Exactly solvable pieces for the spin-3/2 Heisenberg model on the kagome lattice

Spins 3/2 sit on the infinite kagome lattice (3.6.3.6). Its 2D cell has three sites (A1 to A3), and A2(0,1) is A2 shifted by (0,1) cells. Each cell's six bonds are equivalent, with J = 1: A1–A2, A1–A2(0,1), A1–A3, A1–A3(−1,1), A2–A3, A2–A3(−1,0).
H = Σ J Sᵢ·Sⱼ counts each bond once, with ħ = 1. Bound the ground-state energy per site, e.

Decimal bounds are rounded outwards (lower ones down, upper ones up). Gaps and percentages come from the printed numbers.

Let c be the mean of ⟨S·S⟩ over the bonds. There are 2 bonds per site, so e = 2c. An operator inequality on a small piece, averaged over its symmetry copies, constrains c in any state. Minimizing e under such constraints gives a lower bound. A piece's sites are numbered as listed, and a sum of spins shares its letter with its quantum number.

Single bonds allow −15/4 ≤ c ≤ 9/4, so e ≥ −15/2, with the optimum c = −15/4.

Stars.
(a) On the four-arm star {A1, A2, A3, A2(0,1), A3(−1,1)}, K = S₂+S₃+S₄+S₅ and T = S₁+K give S₁·K = (1/2)T(T+1) − (1/2)K(K+1) − 15/8, with minimum −21/2 at (K, T) = (6, 9/2) (next −9 at (5, 7/2), then −15/2 at (4, 5/2)). Its four bonds give 4c ≥ −21/2, which the last optimum's −15 violates.
By (a), e = (1/2)(4c) ≥ −21/4, now at c = −21/8.

Simplices.
(b) On the triangle {A1, A2, A3}, T = S₁+S₂+S₃ gives S₁·S₂ + S₁·S₃ + S₂·S₃ = (1/2)T(T+1) − 45/8, with minimum −21/4 at T = 1/2 (next −15/4 at 3/2, then −5/4 at 5/2). Its three bonds give 3c ≥ −21/4, which the last optimum's −63/8 violates.
By (b), e = (2/3)(3c) ≥ −7/2, now at c = −7/4.

Pieces with weighted inner bonds.
(c) On the bow tie {A1, A2, A3, A2(0,1), A3(−1,1)}, K = S₂+S₃, L = S₄+S₅, M = K+L and T = S₁+M give 4S₁·M + 3S₄·S₅ + 3S₂·S₃ = 2T(T+1) − 2M(M+1) + (3/2)L(L+1) + (3/2)K(K+1) − 30, with minimum −69/2 at (K, L, M, T) = (1, 1, 2, 1/2), (1, 2, 3, 3/2) and (2, 2, 4, 5/2) (next −63/2), up to swapping like groups of sites. Its six bonds, counted with their weights, give 22c ≥ −69/2, which the last optimum's −77/2 violates.
By (c), e = (1/11)(22c) ≥ −69/22, now at c = −69/44.

Trial states give upper bounds.
Point the spins in a plane, with A1 at 0°, A2 at 120°, A3 at 240° in every cell. Then c = (9/4)cos 120°, so e ≤ −9/4 = −2.25.
Put A3 down and A1 and A2 up in every cell. Then 4 of 6 bonds are antiparallel, so c = −3/4 and e ≤ −3/2 = −1.5.
On each antiparallel bond, with i up and j down, now apply exp(−2iθ SˣᵢSʸⱼ), and write s = sin θ, u = cos θ. These gates commute, and a partner of spin S shortens a site's mean spin by u^(2S). Summing 2S over a site's partners gives m = 6 (A1, A2) and 12 (A3). With g = uᵐ⁻¹, a gated bond's ⟨S·S⟩ is multiplied by gᵢgⱼ + s(gᵢ + gⱼ), and any other's by u^(2S) for each partner that its ends don't share:
  c = (3/4)u⁶ − (3/2)u¹⁶ − (3/2)su⁵ − (3/2)su¹¹
At s = 0.14, c ≈ −0.96176 and e ≤ −1.9235.
Or isolate the tailed triangle {A2(0,1), A1, A1(0,1), A3(0,1)} and the bond {A2, A3}, repeated by (1,0) and (1,−2). Rotation-averaged ground states make all other bonds vanish. On {A2(0,1), A1, A1(0,1), A3(0,1)}, K = S₃+S₄, L = S₂+K and T = S₁+L give S₁·L + S₃·S₄ = (1/2)T(T+1) − (1/2)L(L+1) + (1/2)K(K+1) − 45/8, with minimum −8 at (K, L, T) = (1, 5/2, 1). So e ≤ (−8 − 15/4)/6 = −47/24 < −1.9583.

Each row keeps the pieces above it, except in the last column. Gaps run from the exact fractions above to the −9/4 of the coplanar state, relative to its magnitude.
pieces added | inequalities kept for these pieces (the strongest for each left side) | e ≥ | gap | e ≥ from these and single bonds
single bonds | 2 | −7.5000 | 233% | −7.5000
stars | 1 | −5.2500 | 133% | −5.2500
simplices | 1 | −3.5000 | 56% | −3.5000
pieces with weighted inner bonds | 2 | −3.1364 | 39% | −3.1364
Of the inequalities kept in all rows together, one isn't printed above, as no bound in the table needs it.

So −3.1364 ≤ e ≤ −2.2500.